Casimir bounds for Fe₁₅ as a tube of 5 stacked triangles

All 15 sites are Fe³⁺ (s = 5/2). H = Σ J Sᵢ·Sⱼ over 27 bonds (model values, cm⁻¹):
J = 40 on 1–4, 2–5, 3–6, 4–7, 5–8, 6–9, 7–10, 8–11, 9–12, 10–13, 11–14, 12–15
J = 10 on 1–2, 1–3, 2–3, 4–5, 4–6, 5–6, 7–8, 7–9, 8–9, 10–11, 10–12, 11–12, 13–14, 13–15, 14–15
Bound E₀, the lowest of its 4.7×10¹¹ energies, by splitting H into solvable pieces.

Bounds, including those in the coupled state's steps, are rounded outwards (lower ones down, upper ones up). Gaps, the slack and its shares come from the printed numbers.

If H is a sum of pieces, E₀ is at least the sum of their lowest eigenvalues. S(A) sums the spins on the sites A, so S(A)² = Σ s(s+1) + 2Σ Sᵢ·Sⱼ. Two such spins of sizes a and b, coupled to c (written a ⊗ b → c), have S(A)·S(B) = [c(c+1) − a(a+1) − b(b+1)]/2. Images are under the 12 symmetries generated by (2 3)(5 6)(8 9)(11 12)(14 15), (1 2)(4 5)(7 8)(10 11)(13 14) and (1 13)(2 14)(3 15)(4 10)(5 11)(6 12).

Minimizing each bond, E₀ ≥ −15×10×(5/2)×(5/2 + 1) − 12×40×(5/2)×(5/2 + 1) = −5512.5. That would need S₄·S(1,5,6,7) = −4×8.75 = −35, below its minimum −27.5.

A star is a site with some of its neighbours. A linear program shares the couplings among stars:
  5 S₇·S(4,8,9,10) ≥ −5×(5/2)×(10 + 1) = −137.5; likewise S₈·S(5,7,9,11) and S₉·S(6,7,8,12)
  5 S₁·S(2,3,4) ≥ −5×(5/2)×(15/2 + 1) = −106.25 [6 images]
  5 S₄·S(1,5,7) ≥ −5×(5/2)×(15/2 + 1) = −106.25 [12 images]
  25 S₄·S(1,7) ≥ −25×(5/2)×(5 + 1) = −375; likewise S₅·S(2,8), S₆·S(3,9), S₁₀·S(7,13), S₁₁·S(8,14) and S₁₂·S(9,15)
Pairs in several pieces get their full J: 2×5 = 10 on 1–2, 4–5, 7–8; 25 + 3×5 = 40 on 1–4, 4–7 (and pairs equivalent by symmetry). So E₀ ≥ −3×137.5 − 6×106.25 − 12×106.25 − 6×375 = −4575. No weights do better: ⟨Sᵢ·Sⱼ⟩ = −6.25 on 1–2, 4–5, 4–7; −8.75 on 1–4; −7.5 on 7–8 (and images) obeys all such inequalities at this energy. But it makes S(7,8,9)² = 26.25 + 2×(−3×7.5) = −18.75, below its minimum 0.75.

Adding triangles:
  5 S(1,2,3)² ≥ 5×(1/2)×(3/2) = 3.75; likewise S(13,14,15)²
  40 S₄·S(1,7) ≥ −40×(5/2)×(5 + 1) = −600; likewise S₅·S(2,8), S₆·S(3,9), S₁₀·S(7,13), S₁₁·S(8,14) and S₁₂·S(9,15)
  5 S(4,5,6)² ≥ 5×(1/2)×(3/2) = 3.75; likewise S(10,11,12)²
  5 S(7,8,9)² ≥ 5×(1/2)×(3/2) = 3.75
Subtract the squares' s(s+1) terms, 75×8.75 = 656.25. So E₀ ≥ 2×3.75 − 6×600 + 2×3.75 + 3.75 − 656.25 = −4237.5. Bicliques such as S(1,5)·S(2,4) gain nothing.

S(A)², S(B)² and S(A)·S(B) commute, so mixed pieces are solvable too, bonded or not:
  −0.5 S(1,2,4)·S(6,8,9) + 0.25 S(1,2,4)² + 0.2 S(6,8,9)² is least at 1/2 ⊗ 1/2 → 1: −0.5×0.25 + 0.25×0.75 + 0.2×0.75 = 0.2125 [12 images]
  6.7 S₄·S(1,5,6,7) + S(1,5,6,7)² is least at 5/2 ⊗ 8 → 11/2: 6.7×(−22.5) + 72 = −78.75 [6 images]
  −1.7 S₄·S(2,3,5,8) + 0.6 S(2,3,5,8)² is least at 5/2 ⊗ 3 → 11/2: −1.7×7.5 + 0.6×12 = −5.55 [12 images]
  −0.5 S₄·S(2,5,8,9) + 0.15 S(2,5,8,9)² is least at 5/2 ⊗ 4 → 13/2: −0.5×10 + 0.15×20 = −2 [12 images]
  3.1 S₇·S(4,8,9,10) + 0.5 S(4,8,9,10)² is least at 5/2 ⊗ 7 → 9/2: 3.1×(−20) + 0.5×56 = −34 [3 images]
  2.7 S₁·S(2,3,4) + 0.6 S(2,3,4)² is least at 5/2 ⊗ 11/2 → 3: 2.7×(−16.25) + 0.6×35.75 = −22.425 [6 images]
  26.4 S₄·S(1,7) − 2 S(1,7)² is least at 5/2 ⊗ 5 → 5/2: 26.4×(−15) − 2×30 = −456 [6 images]
  0.2 S₁·S₄ ≥ −0.2×(5/2)×(5/2 + 1) = −1.75; likewise S₂·S₅, S₃·S₆, S₁₀·S₁₃, S₁₁·S₁₄ and S₁₂·S₁₅
  −S₄·S₁₀ ≥ −(5/2)×(5/2) = −6.25; likewise S₅·S₁₁ and S₆·S₁₂
Pairs in several pieces get their full J: 2×2.7 + 3×1.2 + 2×0.5 = 10 on 1–2; 26.4 + 6.7 + 2.7 + 2×1.2 + 2×0.5 + 2×0.3 + 0.2 = 40 on 1–4; 2 + 2×1.2 + 0.5 − 3×0.5 − 2×1.7 = 0 on 1–5; 2 + 2×1.2 + 2×0.3 − 2×0.5 − 4 = 0 on 1–7; 1.2 + 0.3 − 3×0.5 = 0 on 1–8; 2×6.7 + 2 − 4×0.5 − 2×1.7 = 10 on 4–5; 26.4 + 6.7 + 3.1 + 2×1.2 + 2×0.4 + 2×0.3 = 40 on 4–7; 2 + 1 + 0.4 + 0.3 − 4×0.5 − 1.7 = 0 on 4–8; 1 − 1 = 0 on 4–10; 2×3.1 + 1 + 4×0.4 + 4×0.3 = 10 on 7–8 (and pairs equivalent by symmetry). Subtract the squares' s(s+1) terms, 69×8.75 = 603.75. So E₀ ≥ 12×0.2125 − 6×78.75 − 12×5.55 − 12×2 − 3×34 − 6×22.425 − 6×456 − 6×1.75 − 3×6.25 − 603.75 = −4166.1.

Any state's mean energy bounds E₀ from above. A collinear state with 2, 4, 6, 8, 10, 12, 14 down frustrates 1–3, 4–6, 7–9, 10–12, 13–15 and gives −12×250 − 10×62.5 + 5×62.5 = −3312.5. In a coupled state Sᵢ acts as gᵢS(A) (projection theorem), with g = 1 at first. Joining A to B adds the energy K times the product S(A)·S(B), where K = Σ J gᵢgⱼ over the bonds between them:
  Align S(7,13) to 5: g = 1/2.
  Align S(8,14) to 5: g = 1/2.
  Align S(9,15) to 5: g = 1/2.
  S(9,15) with S₁₂, 5 ⊗ 5/2 → 5/2: product (8.75 − 30 − 8.75)/2 = −15, K = 2×40×(1/2) = 40, energy −600; g scales by (30 − 15)/8.75 = 12/7 and −5/7.
  S₃ with S(9,12,15), 5/2 ⊗ 5/2 → 5: product (30 − 8.75 − 8.75)/2 = 6.25, K = 0, energy 0; g scales by 1/2 and 1/2.
  S(3,9,12,15) with S₆, 5 ⊗ 5/2 → 5/2: product (8.75 − 30 − 8.75)/2 = −15, K = 40×(1/2) + 40×(3/7) = 260/7, energy −3900/7; g scales by (30 − 15)/8.75 = 12/7 and −5/7.
  S(8,14) with S₁₁, 5 ⊗ 5/2 → 5/2: product (8.75 − 30 − 8.75)/2 = −15, K = 2×40×(1/2) = 40, energy −600; g scales by (30 − 15)/8.75 = 12/7 and −5/7.
  S₂ with S(8,11,14), 5/2 ⊗ 5/2 → 5: product (30 − 8.75 − 8.75)/2 = 6.25, K = 0, energy 0; g scales by 1/2 and 1/2.
  S(2,8,11,14) with S₅, 5 ⊗ 5/2 → 5/2: product (8.75 − 30 − 8.75)/2 = −15, K = 40×(1/2) + 40×(3/7) = 260/7, energy −3900/7; g scales by (30 − 15)/8.75 = 12/7 and −5/7.
  S(2,5,8,11,14) with S(3,6,9,12,15), 5/2 ⊗ 5/2 → 3: product (12 − 8.75 − 8.75)/2 = −2.75, K = 10×(6/7)×(6/7) + 10×(−5/7)×(−5/7) + 2×10×(36/49)×(36/49) + 10×(−30/49)×(−30/49) > 26.992, energy < −74.22; g scales by 1/2 and 1/2.
  S(2,3,5,6,8,9,11,12,14,15) with S₄, 3 ⊗ 5/2 → 11/2: product (35.75 − 12 − 8.75)/2 = 7.5, K = 2×10×(−5/14) = −50/7, energy −375/7; g scales by (12 + 7.5)/35.75 = 6/11 and 5/11.
  S₁ with S(2…6,8,9,11,12,14,15), 5/2 ⊗ 11/2 → 3: product (12 − 8.75 − 35.75)/2 = −16.25, K = 2×10×(18/77) + 40×(5/11) = 160/7, energy −2600/7; g scales by (8.75 − 16.25)/12 = −5/8 and 13/8.
  S(1…6,8,9,11,12,14,15) with S₁₀, 3 ⊗ 5/2 → 11/2: product (35.75 − 12 − 8.75)/2 = 7.5, K = 2×10×(−585/2156) = −2925/539, energy < −40.70; g scales by (12 + 7.5)/35.75 = 6/11 and 5/11.
  S(1…6,8…12,14,15) with S(7,13), 11/2 ⊗ 5 → 1/2: product (0.75 − 35.75 − 30)/2 = −32.5, K = 40×(195/484)×(1/2) + 4×10×(1053/5929)×(1/2) + 2×40×(5/11)×(1/2) > 29.7917, energy < −968.23.
So E₀ ≤ −2×600 − 2×3900/7 − 74.22 − 375/7 − 2600/7 − 40.70 − 968.23 < −3822.4, with S = 1/2.

method | certified E₀ | relative gap to −3957.3
27 bonds | ≥ −5512.5 | 39%
+ 123 stars | ≥ −4575.0 | 16%
+ 5 triangles | ≥ −4237.5 | 7.1%
+ 12 bicliques | ≥ −4237.5 | 7.1%
66 pieces as above | ≥ −4166.1 | 5.3%
best mixed pieces found on pairs, ≤ 6 connected sites, stars or bicliques (0.1 s) | ≥ −4161.9 | 5.2%
SDP, ⟨O†O⟩ ≥ 0 for O linear in the spins (15 moments, <0.1 s) | ≥ −4856.3 | 23%
SDP, O quadratic (547 moments, 0.9 s) | ≥ −3987.0 | 0.75%
collinear | ≤ −3312.5 | 16%
coupled | ≤ −3822.4 | 3.4%
matrix-product state (80 multiplets kept, S = 1/2, 7 s) | ≤ −3957.3 | 0

Uncertified ⟨Sᵢ·Sⱼ⟩, averaged over images, in the matrix-product state (coupled state in brackets): −3.35 (−2.81) on 1–2, −7.56 (−7.46) on 1–4, −2.89 (−1.98) on 4–5, −6.98 (−6.97) on 4–7, −3.06 (−2.42) on 7–8. The last split's slack, −3957.3 + 4166.1 = 208.8, divides among its pieces by how far their means in that state (from unrounded correlations) exceed their minima:
piece | mean | minimum | share with images
26.4 S₄·S(1,7) − 2 S(1,7)² | −442.9 | −456 | 38%
6.7 S₄·S(1,5,6,7) + S(1,5,6,7)² | −72.2 | −78.75 | 19%
−1.7 S₄·S(2,3,5,8) + 0.6 S(2,3,5,8)² | −3.1 | −5.55 | 14%
−0.5 S(1,2,4)·S(6,8,9) + 0.25 S(1,2,4)² + 0.2 S(6,8,9)² | 2.05 | 0.2125 | 11%
2.7 S₁·S(2,3,4) + 0.6 S(2,3,4)² | −19.8 | −22.425 | 8%
−0.5 S₄·S(2,5,8,9) + 0.15 S(2,5,8,9)² | −1.1 | −2 | 5%
3.1 S₇·S(4,8,9,10) + 0.5 S(4,8,9,10)² | −31.1 | −34 | 4%
−S₄·S₁₀ | −5.5 | −6.25 | 1%
0.2 S₁·S₄ | −1.5 | −1.75 | 1%
Rounding makes the shares total 101%.